The best order of 8 unequal ions on a ring

8 classical particles move on a circle of radius 1: 3 of kind A (charge q = 1), 3 of kind B (charge q = 2) and 2 of kind C (charge q = 9). A pair at chord distance r adds qq′/r. Find the order in the ground state, and enclose its energy E₀.

Bounds, including the cost of other orders, are rounded outwards (lower ones down, upper ones up), and the closest rival's energy down and its slack up. Percentages come from the printed bounds.

Clusters first. Each pair is best off diametrically opposite, which gives AA 3 × 0.5, AB 9 × 1, AC 6 × 4.5, BB 3 × 2, BC 6 × 9, CC 1 × 40.5. So E₀ ≥ 138. The sum of a triple's three such pair energies has the minimum (certified as below) AAA 1.732 (×1), AAB 2.859 (×9), AAC 10.305 (×6), ABB 4.569 (×9), ABC 15.824 (×18), ACC 52.820 (×3), BBB 6.928 (×1), BBC 22.265 (×6), BCC 64.564 (×3). Each pair lies in 6 triples, and dividing the total by 6 gives E₀ ≥ 151.31. The 70 clusters of 4, divided by 15, give 162.07. The 56 clusters of 5, divided by 20, give 171.58.

In a fixed cyclic order a pair's angle θ stays between 0 and 2π, and with r = 2 sin(θ/2) its energy has a second derivative of at least (1/8)qq′. Under shifts δ with Σqδ = 0, the pairs' Taylor terms ½ × (1/8)qq′(δ − δ′)² add up to (27/16)Σqδ², as Σq = 27. So trial angles with net torques G (per radian) bound their whole order by E ≥ E_trial − Σ (4/27)G²/q. Take ABACABBC at 0, 30.4, 60.9, 116.7, 172.3, 202.6, 239.2, 304.1 degrees. For each later particle, a row gives the distance, the pair energy and the torque on that particle, each calculated from the angles.
A₁ | 0.524, 3.81404, 7.019 | 1.014, 0.98661, 0.839 | 1.703, 5.28622, 1.629 | 1.995, 0.50113, 0.017 | 1.961, 1.01977, −0.102 | 1.739, 1.15009, −0.327 | 0.937, 9.60101, −9.047
B₂ | 0.526, 3.80183, 6.972 | 1.368, 13.15961, 7.019 | 1.89, 1.05794, 0.183 | 1.995, 2.00464, 0.068 | 1.937, 2.06487, −0.265 | 1.368, 13.15961, −7.019
A₃ | 0.936, 9.61683, 9.082 | 1.652, 0.60525, 0.206 | 1.889, 1.05858, 0.184 | 2, 1.00011, 0.007 | 1.703, 5.28338, −1.625
C₄ | 0.933, 9.64865, 9.15 | 1.363, 13.20888, 7.095 | 1.753, 10.26546, 2.816 | 1.996, 40.58459, −1.312
A₅ | 0.523, 3.82633, 7.066 | 1.102, 1.81419, 1.373 | 1.826, 4.9297, 1.103
B₆ | 0.628, 6.36958, 9.63 | 1.549, 11.62201, 4.748
B₇ | 1.073, 16.77341, 13.19
particle | G | slack
A₁ | −0.028 | 0.00012
B₂ | 0.061 | 0.00028
A₃ | −0.043 | 0.00027
C₄ | −0.019 | 5.9×10⁻⁶
A₅ | 0.014 | 2.9×10⁻⁵
B₆ | −0.067 | 0.00033
B₇ | 0.044 | 0.00014
C₈ | 0.038 | 2.4×10⁻⁵
The rows' pair energies sum to 22.35887 + 35.2485 + 17.56415 + 73.70758 + 10.57022 + 17.99159 + 16.77341. The minimum for ABACABBC is therefore in [194.2131, 194.2144].

trial for ABACABBC | lower | upper | gap/E₀
equal spacing | 118 | 201 | 43%
equilibrium rounded to 5° | 192.4 | 194.4 | 1.0%
equilibrium rounded to 1° | 194.06 | 194.23 | 0.088%
equilibrium rounded to 0.1° | 194.2131 | 194.2144 | 0.00067%
Measured from the final upper bound, the cluster bounds leave 29%, 22%, 17% and 12%.

The closest rival, ABBACABC, taken at 0, 30, 65, 95, 150, 207, 239, 305, has the torques 0.142, −0.275, 0.295, −0.129, 0.437, 0.104, −0.232, −0.341, so it can't go below its energy less its slack, 194.329 − 0.029 = 194.3. Certifying all 38 orders (up to rotation and reflection) at their equilibria, in interval arithmetic, took 0.1 s. The table has the lowest 14 and the highest two.
rank | order | spacings, each to the nearest degree | E, at least
1 | ABACABBC | 30, 30, 56, 56, 30, 37, 65, 56 | 194.2142
2 | ABBACABC | 30, 35, 30, 55, 57, 32, 66, 55 | 194.326
3 | ABACBABC | 30, 30, 56, 64, 29, 29, 64, 56 | 194.362
4 | AABCABBC | 23, 29, 65, 56, 30, 37, 65, 55 | 194.375
5 | AABCBBAC | 23, 29, 65, 65, 37, 30, 56, 55 | 194.376
6 | AAACBBBC | 24, 24, 55, 65, 36, 36, 65, 55 | 194.419
7 | AACABBBC | 25, 57, 55, 30, 35, 36, 64, 57 | 194.437
8 | AABACBBC | 23, 28, 30, 55, 66, 38, 66, 54 | 194.452
9 | ABABCABC | 30, 28, 29, 64, 57, 32, 66, 55 | 194.506
10 | ABABCBAC | 30, 28, 29, 64, 66, 32, 57, 55 | 194.506
11 | AABBCABC | 23, 28, 36, 64, 57, 32, 66, 54 | 194.519
12 | AABBCBAC | 23, 28, 36, 64, 66, 32, 57, 54 | 194.520
13 | AABCBABC | 23, 29, 65, 64, 29, 29, 64, 55 | 194.524
14 | AACBABBC | 25, 57, 64, 29, 28, 36, 64, 57 | 194.623
37 | AABABCCB | 21, 26, 27, 28, 64, 103, 63, 28 | 196.49
38 | AAABBCCB | 21, 20, 27, 35, 64, 103, 63, 27 | 196.61
The first equilibrium's energy is at most 194.2143. So 194.2142 ≤ E₀ ≤ 194.2143, and the ground state is ABACABBC. Any inequivalent order costs at least 0.11 more, about 0.057% of E₀.